Entropy of the hard-core lattice gas on the square lattice with axial second neighbours

The infinite square lattice with axial second neighbours has a site at each integer (x,y). Bonds join sites that differ by (1,0), (0,1) or (2,0). Each site holds n = 0 or 1 particles. The Boltzmann weight has a factor (1 − nᵢnⱼ) for each bond. Z sums these weights on a box of N sites with free boundaries. Bound p = lim (ln Z)/N, the entropy per site.

Bounds are rounded outwards (lower ones down, upper ones up). Gaps and percentages come from the printed numbers.

Label sublattices by x + y mod 3, and give the states 0, 1 independent probabilities (1, 0) on sublattice 0 and sublattice 1; (1/2, 1/2) on sublattice 2, which breaks no exclusion. No state has an entropy above p, so p ≥ 0.2310.

Order the sites by y, then x, and write the weight as a product of one factor W per site, which depends on that site and on a few earlier ones, its shield. Summing over the last site turns its W into a number R(shield), and so on backwards, so each site multiplies Z by between min R and max R. Moving a positive factor from some sites in one W to their translates in another leaves p unchanged, and can make R more even. Site 0 is the origin, and its shield is the first k of 1, 2, … = (−1,0), (−2,0), (0,−1), (2,−1), (1,−1), (3,−1), (4,−1), (5,−1), (−3,0), (6,−1), (−4,0), (7,−1), (−5,0), (8,−1). States that break an exclusion within the shield cannot occur, and are left out.

With nothing moved, only the sites that interact with site 0 matter.
With the exclusion already obeyed on 1–2, W = (1 − n₀n₁)(1 − n₀n₂)(1 − n₀n₃), so R(000) = 2, and otherwise R = 1.
Hence 1 ≤ e^p ≤ 2, and 0.000 ≤ p ≤ 0.694.

At k = 3, move factors from 1 to 0; 2 to 0 and 3 to 0.
With the exclusion already obeyed on 1–2, W = (1 − n₀n₁)(1 − n₀n₂)(1 − n₀n₃) · (4/5)^(3n₀ − n₁ − n₂ − n₃), so R(000) = 1 + 64/125 = 189/125, R(001) = R(010) = R(100) = 5/4, R(011) = R(101) = 25/16.
Hence 5/4 ≤ e^p ≤ 25/16, and 0.223 ≤ p ≤ 0.447.

At k = 5, move factors from 1 to 0; 2 to 0; 3 to 0; 1,3 to 0,5 and 2,3 to 0,4.
With the exclusion already obeyed on 1–2, 3–4, 3–5 and 4–5, W = (1 − n₀n₁)(1 − n₀n₂)(1 − n₀n₃) · (21/29)^(3n₀ − n₁ − n₂ − n₃) · (23/18)^(n₀n₄ + n₀n₅ − n₁n₃ − n₂n₃), so R(00000) = 1 + 0.380 = 1.380, R(00001) = R(00010) = 1 + 0.485 = 1.485, R(01100) = R(10100) = 1.492, and otherwise R = 1.381.
Hence, rounding outwards, 1.379 ≤ e^p ≤ 1.493, and 0.321 ≤ p ≤ 0.401.

Next, arbitrary moved factors are optimized for each side separately, the lower one by a local search. The upper bound is then the Markov entropy decomposition, which replaces the entropy per site by that of a site given its shield. Gaps are relative to Δ ≈ 0.345, the midpoint of the best bounds.
k | shield states | p ≥ | p ≤ | gap/Δ | time
3 | 6 | 0.322 | 0.383 | 18% | 0.09 s
4 | 9 | 0.322 | 0.383 | 18% | 0.09 s
5 | 12 | 0.322 | 0.353 | 9.0% | 0.09 s
6 | 18 | 0.339 | 0.353 | 4.1% | 0.1 s
8 | 39 | 0.3417 | 0.3485 | 2.0% | 0.1 s
10 | 76 | 0.3432 | 0.3464 | 0.93% | 0.1 s
12 | 168 | 0.3440 | 0.3463 | 0.67% | 0.2 s
14 | 369 | 0.34470 | 0.34565 | 0.28% | 0.2 s

Adding (3,−1) at k = 6 divides the gap by 2.2, while adding (2,−1) at k = 4 doesn't change it to the digits shown. The Bethe approximation, 0.3519, lies 1.8% of Δ above the best upper bound. At k = 14, the upper bound is 0.694 with nothing moved, 0.3823 with one-site factors, 0.34753 with pairs and 0.34565 with triples, as with all factors.

The local distribution that attains the k = 14 upper bound has, uncertified, ⟨nᵢ⟩ = 0.176, against 0.167 in the product state. With an added weight w^(nᵢ) for each site, w = 10/11 gives p ≤ 0.32910 and w = 11/10 gives p ≤ 0.36267. As p is convex in ln w, with slope ⟨nᵢ⟩, chords to p ≥ 0.34470 prove 0.163 ≤ ⟨nᵢ⟩ ≤ 0.189, averaged over sites.